Positive kernels for the spin-½ chain with XX couplings 2/(r² + 1) and short-range Ising bonds

Each site n ∈ ℤ has a spin Sₙ of length ½ (ħ = 1), and

H = Σₙ Σᵣ J(r) (SˣₙSˣₙ₊ᵣ + SʸₙSʸₙ₊ᵣ) + Σₙ [−0.5 SᶻₙSᶻₙ₊₁],

with J(r) = 2/(r² + 1) for every r ≥ 1. Bound the ground-state energy per site, e, with no cut-off on the range.

Bounds are rounded outwards (lower ones down, upper ones up), and each term of a lower bound, such as the self-energy, is rounded down. Gaps and percentages come from the printed numbers.

For a block of ℓ adjacent spins with total spin T, let Q(ℓ) = (Tˣ)² + (Tʸ)² ≥ 0. Summed over positions, it holds each pair at distance r < ℓ with weight 2(ℓ − r), and each [(Sˣₙ)² + (Sʸₙ)²] with weight ℓ. Since J = 1, 2/5, 1/5, 2/17, 1/13, 2/37, … is convex, the numbers a(ℓ) = [J(ℓ − 1) − 2J(ℓ) + J(ℓ + 1)]/2 are positive: a(4) = 23/1105, a(5) = 73/8177, a(6) ≈ 0.00441, a(7) ≈ 0.00241, …. Per site, the sum of a(ℓ)Q(ℓ) over ℓ ≥ 4 is ½G(0) [(Sˣₙ)² + (Sʸₙ)²] + Σᵣ G(r) [SˣₙSˣₙ₊ᵣ + SʸₙSʸₙ₊ᵣ], where G equals J for r ≥ 3 and continues inwards along a straight line, G(2) = 24/85, G(1) = 31/85 and G(0) = 38/85. G is called a positive kernel because this operator is nonnegative. Odd blocks have half-integer spin and Q ≥ 1/2, so it is even at least (1/2)[a(5) + a(7) + …] ≥ 0.0066.

Taking that operator out of H leaves J − G = 54/85 at r = 1 and 2/17 at r = 2, the short-range terms, and the self-energy −(19/85) [(Sˣₙ)² + (Sʸₙ)²] = −19/170. Apart from that constant, this is the sum of the translates of

K = (27/85) (Sˣ₁Sˣ₂ + Sʸ₁Sʸ₂ + Sˣ₂Sˣ₃ + Sʸ₂Sʸ₃) + (2/17) (Sˣ₁Sˣ₃ + Sʸ₁Sʸ₃) − (1/4) (Sᶻ₁Sᶻ₂ + Sᶻ₂Sᶻ₃),

and so at least K's lowest level per site. The sectors of K begin at −0.13512 for total Sᶻ = ±½ (3 states) and −0.125 for ±3/2 (1). So e ≥ −0.1352 − 0.1118 + 0.0066 = −0.2404.

A matrix-product state of bond dimension 24, with blocks of over 49 spins bounded piecewise by Cauchy–Schwarz, gives e ≤ −0.2096. It has ⟨Q(4)⟩ = 0.56, ⟨Q(5)⟩ = 0.78, ⟨Q(6)⟩ = 0.73, ⟨Q(7)⟩ = 0.93 and ⟨Q(12)⟩ = 1.20. Its Σ a(ℓ)[⟨Q(ℓ)⟩ − min Q(ℓ)] over 4 ≤ ℓ ≤ 49 is 0.0228, which is 74% of the gap from −0.2096 down to −0.2404.

Using only blocks with ℓ ≥ 6 gives G(0), …, G(4) ≈ 0.1913, 0.1684, 0.1455, 0.1227, 0.09979, so J − G ≈ 0.8316, 0.2545, 0.0773, 0.0179. Sharing each remaining term unevenly among its copies on five spins gives

K = 0.16 (Sˣ₁Sˣ₂ + Sʸ₁Sʸ₂) + 0.2558 (Sˣ₂Sˣ₃ + Sʸ₂Sʸ₃) + 0.2558 (Sˣ₃Sˣ₄ + Sʸ₃Sʸ₄) + 0.16 (Sˣ₄Sˣ₅ + Sʸ₄Sʸ₅) + 0.1 (Sˣ₁Sˣ₃ + Sʸ₁Sʸ₃) + 0.0545 (Sˣ₂Sˣ₄ + Sʸ₂Sʸ₄) + 0.1 (Sˣ₃Sˣ₅ + Sʸ₃Sʸ₅) + 0.03865 (Sˣ₁Sˣ₄ + Sʸ₁Sʸ₄) + 0.03865 (Sˣ₂Sˣ₅ + Sʸ₂Sʸ₅) + 0.0179 (Sˣ₁Sˣ₅ + Sʸ₁Sʸ₅) − 0.08 Sᶻ₁Sᶻ₂ − 0.17 Sᶻ₂Sᶻ₃ − 0.17 Sᶻ₃Sᶻ₄ − 0.08 Sᶻ₄Sᶻ₅.

The sectors of K begin at −0.17882 for total Sᶻ = ±½, −0.157 for ±3/2 and −0.125 for ±5/2. So e ≥ −0.1789 − 0.0479 (self-energy) + 0.0021 (odd blocks) − 0.0001 (rounding of the couplings) = −0.2248.

Below, couplings that fit in a cluster are bounded by minimizing over density matrices with equal left and right marginals. The longer ones are each set to their least value, −0.5 J(r), or absorbed in a kernel that equals J at those distances. It is the straight line, or an optimized one that may hold any squares of weighted sums of 25 adjacent spins and reweight the odd blocks. A gap is the distance to −0.2096 as a fraction of |e| ≈ 0.2096.

spins | ΣJ beyond the cluster | bond by bond | gap | straight line | gap | optimized | gap | its time
3 | 0.75 | −0.577 | 175% | −0.2403 | 15% | −0.236 | 13% | 0.1 s
4 | 0.55 | −0.541 | 158% | −0.235 | 12% | −0.234 | 12% | 0.2 s
5 | 0.44 | −0.426 | 103% | −0.2245 | 7.1% | −0.223 | 6.4% | 0.2 s
6 | 0.36 | −0.414 | 98% | −0.223 | 6.4% | −0.223 | 6.4% | 0.2 s
7 | 0.30 | −0.363 | 73% | −0.2184 | 4.2% | −0.2175 | 3.8% | 0.4 s
8 | 0.26 | −0.356 | 70% | −0.2177 | 3.9% | −0.2172 | 3.6% | 2 s

Altogether −0.2172 ≤ e ≤ −0.2096. The lower bound comes from the table's optimized entry for eight spins, by a separate certificate that is not printed. On eight spins the optimized kernel leaves a gap of 0.0076, 19 times smaller than the 0.1464 from bounding far bonds one by one. The kernels there, and the uncertified means of SˣₙSˣₙ₊ᵣ + SʸₙSʸₙ₊ᵣ, are:

r | J | straight-line G | optimized G | mean with the optimized G | in the trial state
0 | – | 0.082 | 0.065 | – | –
1 | 1.0 | 0.075 | 0.061 | −0.326 | −0.318
2 | 0.40 | 0.069 | 0.055 | 0.218 | 0.206
3 | 0.20 | 0.063 | 0.051 | −0.206 | −0.179
4 | 0.12 | 0.056 | 0.047 | 0.191 | 0.153
5 | 0.077 | 0.050 | 0.044 | −0.206 | −0.139
6 | 0.054 | 0.044 | 0.041 | 0.218 | 0.127
7 | 0.040 | 0.037 | 0.037 | −0.326 | −0.118